A donor in a prolate valley and a magnetic field

The masses along x, y and z are 1, 1 and 10. In effective atomic units H = ½(p_x + A_x)² + ½(p_y + A_y)² + 0.05p_z² − 1/r, with A = 1.5(−y, x, 0) for a field B = 3. Enclose E, the lowest level with L_z = m = −1 and even parity under z → −z, in the 3D continuum.

Bounds are rounded outwards (lower ones down, upper ones up). Gaps and percentages come from the printed numbers.

Without the attraction the spectrum starts at E₀ = 1.5, the lowest Landau level.

Lowering every inverse mass to 0.1 and dropping the harmonic term leaves a Coulomb level with n = 2, so E ≥ −1/(2·0.1·2²) − 1.5 ≥ −2.7500. The kinetic energy contains 0.05(p_x² + p_y² + p_z²) and 0.45(p_x² + p_y²). Each can take part of the charge, as a Coulomb problem in 3 and 2 dimensions with n ≥ 2 and 3/2. Shares in the ratio 0.4 : 2.025 give E ≥ −1/4.85 − 1.5 ≥ −1.7062. From above, the trial function r e^(−λr) with nℓ = 2p has ⟨H⟩ = 0.41λ² − 0.5λ − 1.5 + 6.75/λ², and λ = 2.2 gives E ≤ 0.7791.

To prove E ≥ ε, show that H − ε has no negative eigenvalue. For a share t of the kinetic energy, write H − ε = [t(p² + λ²)/2 − 1/r] + W. The bracket is diagonal in the Sturmians, which are Coulomb functions with the common exponent λ and ⟨1/r⟩ = 1. Its entries are tλn − 1, with n = radial nodes + ℓ + 1, so only the first few are negative. W is a sum of squares ‖Xψ‖². Projecting each Xψ on a few Sturmians can only lower it, and leaves a finite matrix (Bazley–Fox).

Take t = 0.1, λ = 3.7 and ε = 0.5154, so that W = 0.45|p_x − ip_y − 1.5i(x − iy)|² + 0.1125(x² + y²) + 0.0001 in this sector, where |X|² means X†X. Drop the last term, which is positive. Let c₁ to c₈ be ψ's coefficients on (nℓ) = 2p, 3p, 4p, 4f, 5p, 5f, 6p, 6f. The bracket is nonnegative on all others, and on these it gives
  −0.26c₁² + 0.11c₂² + 0.48c₃² + 0.48c₄² + 0.85c₅² + 0.85c₆² + 1.22c₇² + 1.22c₈².
Projected on n ≤ 4, the term in |p_x − ip_y − 1.5i(x − iy)|² adds
  1.318(c₁ + 1.003c₂ − 0.2611c₃ + 0.6416c₄ − 0.6113c₅ + 0.3547c₆ + 0.09362c₇ − 0.06129c₈)²
  + 0.2994(c₂ + 2.513c₃ − 0.7013c₄ − 2.686c₅ + 1.655c₆ + 0.3488c₇ − 0.2283c₈)².
The term in x² + y² adds
  0.02665(c₁ − (3/2)c₂ + (3√10/10)c₃ − (2√15/15)c₄ − (√5/10)c₅ + (√30/30)c₆)²
  + 0.04664(c₂ − (3√10/5)c₃ + (8√15/105)c₄ + (3√5/5)c₅ − 0.5738c₆ − (2√35/35)c₇ + (2√15/35)c₈)²
  + 0.02443(c₃ − (25√2/22)c₅ + (2√14/11)c₇)²
  + 0.02792(c₄ − (29√2/44)c₆ + (3/11)c₈)²
  + 0.003533(c₅ − (2√7/7)c₇)²
  + 0.01635(c₆ − (√2/3)c₈)².
The sum has the diagonal 1.08, 1.84, 2.68, 1.21, 3.65, 1.89, 1.29, 1.25. Eliminating c₈ down to c₁ gives the pivots 1.25, 1.29, 1.83, 2.17, 1.21, 1.09, 0.694, 0.029. With no negative pivots, E ≥ 0.5154.

Now every square is projected on n ≤ N + 1. The upper bound is Rayleigh–Ritz's on n ≤ N, with its own λ, and both are checked in interval arithmetic.
N | functions | λ | t | lower | upper | gap/binding | seconds, given λ
2 | 1 | 4 | 0.09 | 0.509 | 0.78 | 0.29 | 0.08
3 | 2 | 3.5 | 0.099 | 0.537 | 0.619 | 0.087 | 0.1
4 | 4 | 4.5 | 0.072 | 0.5524 | 0.577 | 0.026 | 0.1
6 | 9 | 5 | 0.06 | 0.55483 | 0.5569 | 0.0022 | 0.1
8 | 16 | 6 | 0.044 | 0.555109 | 0.55529 | 1.9e-4 | 0.1
11 | 30 | 8 | 0.026 | 0.5551439 | 0.555158 | 1.5e-5 | 0.1
15 | 56 | 10 | 0.017 | 0.55514765 | 0.55514815 | 5.3e-7 | 0.1
The binding energy obeys 0.94485185 ≤ E₀ − E ≤ 0.94485235, and relative gaps use its lower end. The earlier lower bounds fall short of the best upper one by 350% (heaviest mass), 239% (split charge) and 4.2% (the worked projection).

At N = 11 and ε = 0.5551439, W = 0.487|p_x − ip_y − 1.5i(x − iy)|² + 0.02925(x² + y²) + 0.037p_z² + 0.0348561. Without the term in |p_x − ip_y − 1.5i(x − iy)|², the bound is −2.1; without x² + y², the bound is 0.521; without p_z², the bound is 0.468.

Keeping only the lowest angular momenta (up to max ℓ + 1 in the projections), at N = 11 and the same λ, with t searched afresh:
max ℓ | its weight in ψ at N = 15 (uncertified) | lower | upper
1 | 0.9704 | 0.505 | 0.575
3 | 0.0277 | 0.5534 | 0.5583
5 | 0.0017 | 0.55500 | 0.55558
7 | 1.2e-4 | 0.555130 | 0.555208

The best Ritz function's moments (uncertified), with the first trial's in brackets, are ⟨1/r⟩ ≈ 1.07 (1.10), ⟨x² + y²⟩ ≈ 1.15 (1.24), ⟨z²⟩ ≈ 0.165 (0.310), ⟨p_x² + p_y²⟩ ≈ 3.50 (3.87) and ⟨p_z²⟩ ≈ 1.57 (0.968).

Other levels, bounded the same way:
sector | level | lower | upper | level − E ≥ | ≤
m = 0, even in z | 1 | −0.32780 | −0.32768 | −0.88295 | −0.88282
m = 0, odd in z | 1 | 0.53887 | 0.53888 | −0.01628 | −0.01626
m = −1, odd in z | 1 | 0.85146 | 0.85148 | 0.29631 | 0.29634

Varying B:
B | E₀ | binding at least | at most
0.9 | 0.45 | 0.56473 | 0.56477
2.1 | 1.05 | 0.80941 | 0.80944
3 | 1.5 | 0.94485 | 0.94486
4.2 | 2.1 | 1.09432 | 1.09434